Is there a gap in a chain of 2 species with biased exchange?

Each site of an infinite chain has the states |0⟩, |1⟩, and H = Σhᵢ, where hᵢ acts on 2 consecutive sites as P₁ + (1/4)P₂, with orthogonal projectors on
P₁: 2|01⟩ − 3|10⟩
P₂: |11⟩
Bound Δ, the infimum of the positive spectrum over all finite defects and domain walls between zero-energy states.

All bounds are rounded outwards (lower ones down, upper ones up). The percentage after “at least” comes from the printed bounds, and is rounded down.

The moves conserve the count N(1). Up to period 3, the repeating pattern on which no term acts is 0.

Upper bounds. H maps a finite defect in such patterns only to other shapes and positions of it, and any positive level among these is at least Δ (z is the Bloch phase per step, tried at ±1). A search of hundreds of defects for low levels gave this example:
- …000 1 000… only hops, in steps of 1. On it 13H = 13 − 6z − 6z⁻¹. At z = 1 this is 1/13.

On 3 sites, h₁+h₂ splits the strings on which it acts into connected classes:
001 010 100: [[4,−6,0], [−6,13,−6], [0,−6,9]]/13, eigenvalues 0, 7/13, 19/13
011 101 110: [[29,−24,0], [−24,52,−24], [0,−24,49]]/52, characteristic polynomial 2704x³ − 6760x² + 4325x − 557, eigenvalues 0.172, 0.770, 1.56
111: 1/2

On 4 sites, h₁+h₂+h₃ has these classes:
0001 0010 0100 1000: [[4,−6,0,0], [−6,13,−6,0], [0,−6,13,−6], [0,0,−6,9]]/13, characteristic polynomial x(x − 1)(169x² − 338x + 97), eigenvalues 0, (13 − 6√2)/13, 1, (13 + 6√2)/13
0011 0101 0110 1001 1010 1100: [[29,−24,0,0,0,0], [−24,68,−24,−24,0,0], [0,−24,65,0,−24,0], [0,−24,0,52,−24,0], [0,0,−24,−24,88,−24], [0,0,0,0,−24,49]]/52, characteristic polynomial (676x² − 2197x + 1402)(2704x⁴ − 9464x³ + 10509x² − 4018x + 377), eigenvalues 0.137, 0.525, 0.872, 1.14, …
0111 1011 1101 1110: [[42,−24,0,0], [−24,65,−24,0], [0,−24,65,−24], [0,0,−24,62]]/52, characteristic polynomial 10816x⁴ − 48672x³ + 74484x² − 44864x + 8787, eigenvalues 0.387, 0.775, 1.39, 1.95
1111: 3/4

Lower bounds. Let εₘ be the least nonzero level of m consecutive terms with open ends. Terms more than 1 apart commute, so their products are ≥ 0, and ‖h‖ ≤ 1. Squaring the block and adding its translates, as Knabe did, then gives Δ ≥ (mεₘ − 1)/(m − 1), which no length below makes positive. Gosset and Mozgunov's weights j(m + 1 − j) on the terms give (275/288)(ε₉ − 3/55) at m = 9. A semidefinite program also finds a γ for which H² − γH splits into positive m-term pieces and positive distant products, so Δ ≥ γ.
m | largest matrix | εₘ ≥ | in the class of | Gosset–Mozgunov | unknowns in the program | γ | seconds
2 | 3 | 0.1717 | 011 | none | 2 | 0.0769230 | 0.03
3 | 6 | 0.1372 | 0011 | none | – | not run | <0.01
4 | 10 | 0.1189 | 00011 | none | – | not run | <0.01
5 | 20 | 0.1081 | 000011 | none | – | not run | 0.01
6 | 35 | 0.1011 | 0000011 | none | – | not run | 0.01
7 | 70 | 0.0963 | 00000011 | 0.0129 | – | not run | 0.01
8 | 126 | 0.0928 | 000000011 | 7/275 | – | not run | 0.04
9 | 252 | 0.0903 | 0000000011 | 0.0341 | – | not run | 0.1

A short certificate, checked exactly, is M = {h₁,h₂} + ΣᵢΣ_P aᵢ(P) g(P) Pᵢ ≥ 0, where h = Σg(P) P:
projector | g | a₁, a₂ | g − Σa
P₁ | 1 | 6/13, 6/13 | 1/13
P₂ | 1/4 | −1/3, 79/156 | 1/13
The anticommutators have total weight 1 at distance 1, as in H², and farther terms commute and have products ≥ 0. So the translates of M add up to at most H² − (1/13)H, and Δ ≥ 1/13. On each class of connected states on which a term acts, M is
001 010 100: [[24,−60,36], [−60,150,−90], [36,−90,54]]/169, eigenvalues 0 (×2), 228/169
011 101 110: [[3427,−3816,1728], [−3816,7200,−5256], [1728,−5256,4724]]/8112, eigenvalues 0.00387, 0.275, 1.61
111: 35/208

The certificate meets the defect's level, so Δ = 1/13 exactly. The level ε₉ exceeds Δ by at least 17%.